Three strictly correlated electrons in a dot of 13 squares

In the continuous plane, the density ρ is constant on unit squares, listed with their lowest corners: A (0,0) 0.4, B (1,0) 0.25, C (2,0) 0.25, D (3,0) 0.25, E (0,1) 0.2, F (1,1) 0.25, G (2,1) 0.25, H (3,1) 0.4, J (1,2) 0.15, K (2,2) 0.2, L (3,2) 0.2, M (1,3) 0.1, P (2,3) 0.1. Pairs at distance d repel with w = 1/d. V is the least mean repulsion of any plan, a joint distribution of the 3 positions with density ρ.

Bounds on V are rounded outwards (lower ones down, upper ones up). Gaps come from the printed numbers.

With ∫rρ = (6.4, 4.3) and ∫r²ρ = 26.40, the mean d² of a pair is at most (26.40 − 59.45/3) ≈ 6.58, which would need a fixed centre of mass. As w is falling and convex in d², V ≥ 1.169.

A plan on cell centres becomes a continuous one, with the same distances, when all particles slide together across their cells. This one gives V ≤ 1.376:
probability | cells | d² | repulsion, rounded
0.1 | ACK | 4, 8, 4 | 0.500 + 0.354 + 0.500 = 1.354
0.1 | ADK | 9, 8, 5 | 0.333 + 0.354 + 0.447 = 1.134
0.1 | AFH | 2, 10, 4 | 0.707 + 0.316 + 0.500 = 1.523
0.05 | AGL | 5, 13, 2 | 0.447 + 0.277 + 0.707 = 1.431
0.05 | AGP | 5, 13, 4 | 0.447 + 0.277 + 0.500 = 1.224
0.15 | BHJ | 5, 4, 5 | 0.447 + 0.500 + 0.447 = 1.394
0.1 | BHM | 5, 9, 8 | 0.447 + 0.333 + 0.354 = 1.134
0.05 | CEL | 5, 5, 10 | 0.447 + 0.447 + 0.316 = 1.210
0.1 | CFL | 2, 5, 5 | 0.707 + 0.447 + 0.447 = 1.601
0.15 | DEG | 10, 2, 4 | 0.316 + 0.707 + 0.500 = 1.523
0.05 | FHP | 4, 5, 5 | 0.500 + 0.447 + 0.447 = 1.394

For a lower bound, take any plan and round each coordinate up or down at random, independently and without bias, to a mesh of spacing h. That adds a variance of h²/6 on average, so if w″ ≤ κ the repulsion rises by at most κh²/6 for each pair and axis, or κh² in all. Lowering 1/d to (3c² − d²)/(2c³) for d < c makes κ = 2/c³. Whatever the plan, each cell's weight goes equally to its corners, giving node occupations m. So for any potential u on the nodes, the rounded plan costs at least the mesh bound, Σmu + min(repulsion − Σu), minimized over all their configurations. For h = 1 and c = 2.5, with an optimal u rounded:
y = 0, x = 0, 1, 2, 3, 4: m = 0.1, 0.1625, 0.125, 0.125, 0.0625; u = 0.042, 0.204, 0.263, 0.213, 0.051
y = 1, x = 0, 1, 2, 3, 4: m = 0.15, 0.275, 0.25, 0.2875, 0.1625; u = 0.145, 0.345, 0.431, 0.354, 0.154
y = 2, x = 0, 1, 2, 3, 4: m = 0.05, 0.15, 0.2125, 0.2625, 0.15; u = 0.145, 0.338, 0.439, 0.347, 0.154
y = 3, x = 1, 2, 3, 4: m = 0.0625, 0.1375, 0.125, 0.05; u = 0.198, 0.257, 0.198, 0.052
y = 4, x = 1, 2, 3: m = 0.025, 0.05, 0.025; u = 0, 0.034, 0
Rounded down, Σmu is 0.7934 and the minimum is 0.3704, with particles at (2, 1), (2, 1) and (1, 4).

Finer meshes, with upper bounds from sliding plans across cells of side h (the best of which stands for V in gap/V), give
h | nodes | c | mesh bound | κh², rounded up | V ≥ | V ≤ | gap/V | time
1 | 22 | 2.5 | 1.163 | 0.128 | 1.035 | 1.376 | 27% | 0.03 s
1/2 | 69 | 2.2 | 1.232 | 0.047 | 1.185 | 1.298 | 8.8% | 0.08 s
1/3 | 142 | 2.1 | 1.248 | 0.024 | 1.224 | 1.287 | 4.9% | 0.4 s
1/4 | 241 | 2 | 1.259 | 0.016 | 1.243 | 1.283 | 3.1% | 2 s
1/6 | 517 | 2 | 1.2613 | 0.0070 | 1.2543 | 1.2806 | 2.1% | 16 s

Averages over the finest plan (uncertified):
one electron in | the others' centre | nearest neighbour
A, around (0.5, 0.5) | (2.8, 1.7) | 2.2
B, around (1.5, 0.5) | (2.4, 2.2) | 2.0
C, around (2.5, 0.5) | (1.9, 1.9) | 2.0
D, around (3.5, 0.5) | (1.7, 1.7) | 2.1
E, around (0.5, 1.5) | (2.9, 1.3) | 2.2
F, around (1.5, 1.5) | (2.7, 1.4) | 2.0
G, around (2.5, 1.5) | (1.9, 1.4) | 2.0
H, around (3.5, 1.5) | (1.4, 1.4) | 2.0
J, around (1.5, 2.5) | (2.4, 0.9) | 2.1
K, around (2.5, 2.5) | (2.0, 0.7) | 2.1
L, around (3.5, 2.5) | (1.6, 1.0) | 2.2
M, around (1.5, 3.5) | (2.3, 1.1) | 2.5
P, around (2.5, 3.5) | (2.0, 1.0) | 2.4